Two-sided bounds on the three lowest Pᵉ levels of charges −1, −2/3, +2 with masses 2, 1, ∞

Particles 1, 2 and 3 have charges −1, −2/3, +2 and masses 2, 1, ∞, and move in continuous space. With ħ = 1,
H = p₁²/4 + p₂²/2 − 2/r₁ − 4/(3r₂) + 2/(3r₁₂),
where r₁ and r₂ are measured from particle 3.
The Pᵉ sector has L = 1 and even parity. It has no s orbitals, so its continuum starts at E∞ = −1, the 2p energy of the pair (1, 3). Enclose its lowest levels E₁ ≤ E₂ ≤ E₃, relative to the binding energies Bₖ = E∞ − Eₖ.

Bounds and the final ranges are rounded outwards (lower ends down, upper ends up). Gaps, shortfalls and percentages in the text come from the printed numbers, unless stated otherwise.

Dropping the repulsion. Removing the positive term 2/(3r₁₂) lowers every level and leaves the hydrogenic energies −4/n₁² − 8/(9n₂²), of which those with both particles above 2p lie in the continuum. So E₁ ≥ −1.22223 (2p2p), E₂ ≥ −1.09877 (2p3p), E₃ ≥ −1.05556 (2p4p) and E₄ ≥ −1.03556 (2p5p). Particle 1's orbital is named first, and the two are coupled to L = 1. The radial functions begin 2p ∝ r₁ exp(−2r₁), 2p ∝ r₂ exp(−(2/3)r₂), 3p ∝ r₂(1 − (2/9)r₂) exp(−(4/9)r₂), 4p ∝ r₂(1 − (1/3)r₂ + (1/45)r₂²) exp(−(1/3)r₂) and 5p ∝ r₂(1 − 0.4r₂ + 0.0427r₂² − 0.00126r₂³) exp(−(4/15)r₂).

Bazley's projection. Part of the repulsion can be put back: summed over the lowest j of these states, Cauchy–Schwarz gives 1/r₁₂ ≥ Σ |m⟩(D⁻¹)ₘₙ⟨n| with Dₘₙ = ⟨m|r₁₂|n⟩. For 2p2p, 2p3p, 2p4p and 2p5p,
D ≈ [3.99, −1.27, −0.525, −0.315; −1.27, 9.48, −2.79, −1.14; −0.525, −2.79, 17.3, −4.76; −0.315, −1.14, −4.76, 27.4],
(2/3)D⁻¹ ≈ [0.178, 0.0278, 0.0113, 0.00516; 0.0278, 0.0793, 0.0154, 0.00629; 0.0113, 0.0154, 0.0437, 0.00835; 0.00516, 0.00629, 0.00835, 0.0261],
whose diagonal keeps 87%, 85%, 82% and 76% of their mean repulsions 0.204, 0.0936, 0.0534 and 0.0345. Adding such a matrix, unrounded, to the j energies and diagonalizing gives the bounds below, for some of the j tried. States left out keep their energies, and are named in brackets where they set a bound.
j | up to | E₁ ≥ | E₂ ≥ | E₃ ≥ | E₄ ≥
1 | 2p2p | −1.09877 (2p3p) | −1.05556 (2p4p) | −1.05496 | −1.03556 (2p5p)
2 | 2p3p | −1.06233 | −1.05556 (2p4p) | −1.03556 (2p5p) | −1.02470 (2p6p)
3 | 2p4p | −1.06233 | −1.03556 (2p5p) | −1.02652 | −1.02470 (2p6p)
4 | 2p5p | −1.06232 | −1.02661 | −1.02470 (2p6p) | −1.01815 (2p7p)
5 | 2p6p | −1.06231 | −1.02661 | −1.01815 (2p7p) | −1.01468
6 | 2p7p | −1.06230 | −1.02661 | −1.01468 | −1.01389 (2p8p)
7 | 2p8p | −1.06229 | −1.02661 | −1.01468 | −1.01098 (2p9p)
8 | 2p9p | −1.06229 | −1.02661 | −1.01468 | −1.00929
13 | 2p14p | −1.06228 | −1.02660 | −1.01468 | −1.00929

Temple and Lehmann. Take the bound on E₄ as ρ = −1.00929. No level lies between E₃ and ρ, so (H − E₃)(H + 1.00929) ≥ 0. Any ψ with ⟨H⟩ < −1.00929 and variance σ² then gives E₃ ≥ ⟨H⟩ − σ²/(−1.00929 − ⟨H⟩). Temple's bound uses the third Rayleigh–Ritz function, and Lehmann's the function that maximizes the right-hand side, among
ψ = AP(Ω) exp(−2r₁ − 0.13r₂) + AP(Ω − 1) exp(−2.3r₁ − 2.3r₂),
where wⱼ = xⱼ + iyⱼ, A = w₁z₂ − z₁w₂, and each P(n) is any polynomial of degree n in r₁, r₂, r₁₂ (absent for n < 0). For φ = A exp(−2r₁ − 0.13r₂), with θᵢ the angle at particle i,
Hφ/φ ≈ −1.00845 − 1.07/r₂ + 2/(3r₁₂),
[H, r₁₂]φ/φ ≈ −3/r₁₂ + cos θ₁ + 0.13 cos θ₂,
so a factor 1 + (2/9)r₁₂ cancels φ's pole at r₁₂ = 0. The table gives the Ritz upper bound, that function's variance, the two lower bounds, and the gap from Lehmann to Ritz.
Ω | terms | Ritz | σ² | Temple | Lehmann | gap/B₃ | seconds
1 | 5 | −0.356 | 0.0915 | – | – | – | 0.02
2 | 14 | −1.0128 | 7.65e-5 | −1.035 | −1.0161 | 0.23 | 0.02
3 | 30 | −1.01389 | 1.29e-4 | −1.042 | −1.01480 | 0.064 | 0.05
4 | 55 | −1.01424 | 8.67e-5 | −1.032 | −1.01475 | 0.036 | 0.1
5 | 91 | −1.01431 | 3.31e-5 | −1.0210 | −1.01463 | 0.022 | 0.3
6 | 140 | −1.01433 | 1.02e-5 | −1.0164 | −1.01453 | 0.014 | 0.9
7 | 204 | −1.014333 | 2.84e-6 | −1.01490 | −1.014420 | 0.0061 | 2
8 | 285 | −1.014333 | 7.27e-7 | −1.01448 | −1.014360 | 0.0019 | 4
Up to Ω = 1 the Ritz value exceeds −1.00929, so no lower bound is given. Interval arithmetic certifies −1.014360 ≤ E₃ ≤ −1.014333, and the upper bound gives the scale B₃ ≈ 0.01433.

A certificate of 10 terms:
ψ = (1 − 0.53r₂ − 0.012r₁₂ + 0.056r₂² + 0.0014r₂r₁₂ − 0.0014r₂³ − 0.000034r₂²r₁₂) A exp(−2r₁ − 0.13r₂) + (−0.98 − 2.6r₂² − 0.54r₁r₂) A exp(−2.3r₁ − 2.3r₂)
has ⟨H⟩ ≈ −1.011211 and σ² ≈ 7.06e-6. Subtracting 7.06e-6/0.001921 gives E₃ ≥ −1.01489, which is 0.039 B₃ short of the upper bound. Refitting without each term in turn, with unrounded coefficients, multiplies the shortfall by 1.1, 1.3, 1.0, 2.0, 1.0, 3.5, 1.0, 1.0, 1.0, 1.0. With so few terms the bound is still weaker than Bazley's −1.01468.

What mattered for E₃. With the space at Ω = 5 restricted in one way at a time, the unrounded bounds lie this far from the unrounded Ritz value at Ω = 8, in units of B₃:
restriction | terms | Ritz above | Lehmann below
full space | 91 | 0.0011 | 0.020
without exp(−2.3r₁ − 2.3r₂) | 56 | 0.0058 | 0.025
no r₁₂ in P | 36 | 0.0042 | 0.026
even powers of r₁₂ in P | 56 | 0.0016 | 0.024
P linear in r₁₂ | 61 | 0.0011 | 0.021
P quadratic in r₁₂ | 77 | 0.0011 | 0.020
exact cusps for each exponential | 59 | 0.29 | 0.030

Level 2. The lower bound on E₃, rounded down, now serves as ρ = −1.0144, with
ψ = AP(Ω) exp(−2r₁ − 0.38r₂) + AP(Ω − 1) exp(−2.3r₁ − 2.3r₂). Its first term has Hφ/φ ≈ −1.0722 − 0.573/r₂ + 2/(3r₁₂).
Ω | terms | Ritz | σ² | Temple | Lehmann | gap/B₂ | seconds
1 | 5 | −1.004 | 0.00468 | – | – | – | 0.02
2 | 14 | −1.022 | 0.00150 | −1.22 | −1.054 | 1.2 | 0.03
3 | 30 | −1.0251 | 3.93e-4 | −1.062 | −1.0273 | 0.085 | 0.07
4 | 55 | −1.02566 | 8.92e-5 | −1.0336 | −1.02592 | 0.010 | 0.2
5 | 91 | −1.025750 | 1.60e-5 | −1.0272 | −1.025777 | 0.0010 | 0.4
6 | 140 | −1.0257620 | 2.15e-6 | −1.02596 | −1.0257648 | 1.1e-4 | 1
7 | 204 | −1.02576334 | 2.51e-7 | −1.025786 | −1.02576362 | 1.1e-5 | 2
8 | 285 | −1.025763475 | 2.49e-8 | −1.0257657 | −1.025763505 | 1.2e-6 | 4
Up to Ω = 1 the Ritz value exceeds −1.0144, so no lower bound is given. So −1.025763505 ≤ E₂ ≤ −1.025763475, and the upper bound gives the scale B₂ ≈ 0.02576.

A certificate of 9 terms:
ψ = (1 − 0.11r₂ + 0.029r₂² − 0.051r₁r₂ + 0.051r₁r₁₂ − 0.0038r₂³ + 0.0059r₁r₂² − 0.0059r₁r₂r₁₂) A exp(−2r₁ − 0.38r₂) + (0.38r₂r₁₂) A exp(−2.3r₁ − 2.3r₂)
has ⟨H⟩ ≈ −1.02493 and σ² ≈ 8.47e-5. Subtracting 8.47e-5/0.01053 gives E₂ ≥ −1.0330, which is 0.28 B₂ short of the upper bound. Refitted without each term in turn, the shortfall grows by factors of 2.8, 1.3, 1.5, 1.9, 1.9, 4.4, 1.7, 1.7, 1.1. With so few terms the bound is still weaker than Bazley's −1.02660.

Uncertified moments of three trial functions for E₂, where a cusp is the mean logarithmic slope of ψ/A at contact:
function | Ritz, Ω = 2 | Lehmann, Ω = 2 | Ritz, Ω = 8
⟨r₁⟩ | 1.255 | 1.252 | 1.252
⟨r₂⟩ | 13.24 | 13.71 | 17.92
⟨r₁₂⟩ | 13.33 | 13.79 | 17.98
⟨1/r₁₂⟩ | 0.1049 | 0.08812 | 0.07652
cusp in r₁ (Kato's value: −2) | −1.998 | −2.000 | −2.000
cusp in r₂ (Kato's value: −2/3) | −1.604 | −0.4527 | −0.6035
cusp in r₁₂ (Kato's value: 2/9) | 0.216 | 0.150 | 0.222

Level 1. The lower bound on E₂, rounded down, now serves as ρ = −1.0258, with
ψ = AP(Ω) exp(−2r₁ − 0.56r₂) + AP(Ω − 1) exp(−3.4r₁ − 3.4r₂). Its first term has Hφ/φ ≈ −1.1568 − 0.213/r₂ + 2/(3r₁₂).
Ω | terms | Ritz | σ² | Temple | Lehmann | gap/B₁ | seconds
0 | 1 | −1.0415 | 0.00464 | −1.34 | −1.34 | 5.0 | 0.01
1 | 5 | −1.0564 | 0.00133 | −1.100 | −1.077 | 0.35 | 0.01
2 | 14 | −1.0590 | 2.67e-4 | −1.0671 | −1.0602 | 0.020 | 0.03
3 | 30 | −1.05929 | 6.44e-5 | −1.0613 | −1.05947 | 0.0030 | 0.06
4 | 55 | −1.059328 | 7.05e-6 | −1.05954 | −1.059347 | 3.2e-4 | 0.2
6 | 140 | −1.05933204 | 8.12e-8 | −1.0593345 | −1.05933243 | 6.6e-6 | 1
8 | 285 | −1.0593320650 | 7.55e-10 | −1.059332088 | −1.0593320703 | 8.9e-8 | 5
At Ω = 2, by the unrounded values, Lehmann gives up about 2.6e-4 in ⟨H⟩ to cut σ² from 2.67e-4 to 4.43e-5. So −1.0593320703 ≤ E₁ ≤ −1.0593320650, and the upper bound gives the scale B₁ ≈ 0.05933.

A certificate of 8 terms:
ψ = (1 + 0.15r₁₂ + 0.028r₂² − 0.034r₁r₂ + 0.034r₁r₁₂ − 0.017r₁₂² + 0.002r₂³ + 0.00068r₁₂³) A exp(−2r₁ − 0.56r₂)
has ⟨H⟩ ≈ −1.059223 and σ² ≈ 1.98e-5. Subtracting 1.98e-5/0.033423 gives E₁ ≥ −1.05982, which is 0.0082 B₁ short of the upper bound. Refitted without each term in turn, the shortfall grows by factors of 56, 11, 4.7, 4.7, 4.8, 3.4, 2.0, 1.8.

Where the slack in E₁ is. By quadrature, each range of the larger distance holds these shares of the Ritz function's probability and variance:
max(r₁, r₂) | probability at Ω = 4 | σ² at Ω = 2 | σ² at Ω = 4
below 0.5 | < 0.1% | 27.0% | 45.3%
0.5 to 2 | 1.7% | 57.0% | 40.2%
2 to 7 | 55.2% | 9.8% | 10.2%
7 to 20 | 43.0% | 6.1% | 3.1%
above 20 | 0.1% | 0.1% | 1.2%

Bazley's slack. At j = 13, with an eigenvector of about 0.841 2p2p − 0.540 2p3p − 0.026 2p4p − 0.019 2p5p + …, the bound E₁ ≥ −1.06228 falls short of the best upper bound by 0.050 B₁. By the unrounded bounds, adding the single state 3p3p recovers 0.055% of the shortfall, 3d3d 14%, 3p4p 0.015%, 3d4d 0.84%, 4p3p 0.0081% and 4d3d 1.9%. These gains needn't add, and these states together recover 20%.

What follows. Far out, particle 2 feels −2/(3r), so B = 2/(9ν²) defines an effective quantum number ν. The last 3 columns show how far each lower bound falls short of the best upper one, divided by that level's scale.
k | Bₖ | ν | no repulsion | Bazley | Lehmann
1 | 0.0593320650 to 0.0593320703 | 1.935 to 1.936 | 2.7 | 0.050 | 8.9e-8
2 | 0.025763475 to 0.025763505 | 2.936 to 2.937 | 2.8 | 0.032 | 1.2e-6
3 | 0.014333 to 0.014360 | 3.933 to 3.938 | 2.9 | 0.024 | 0.0019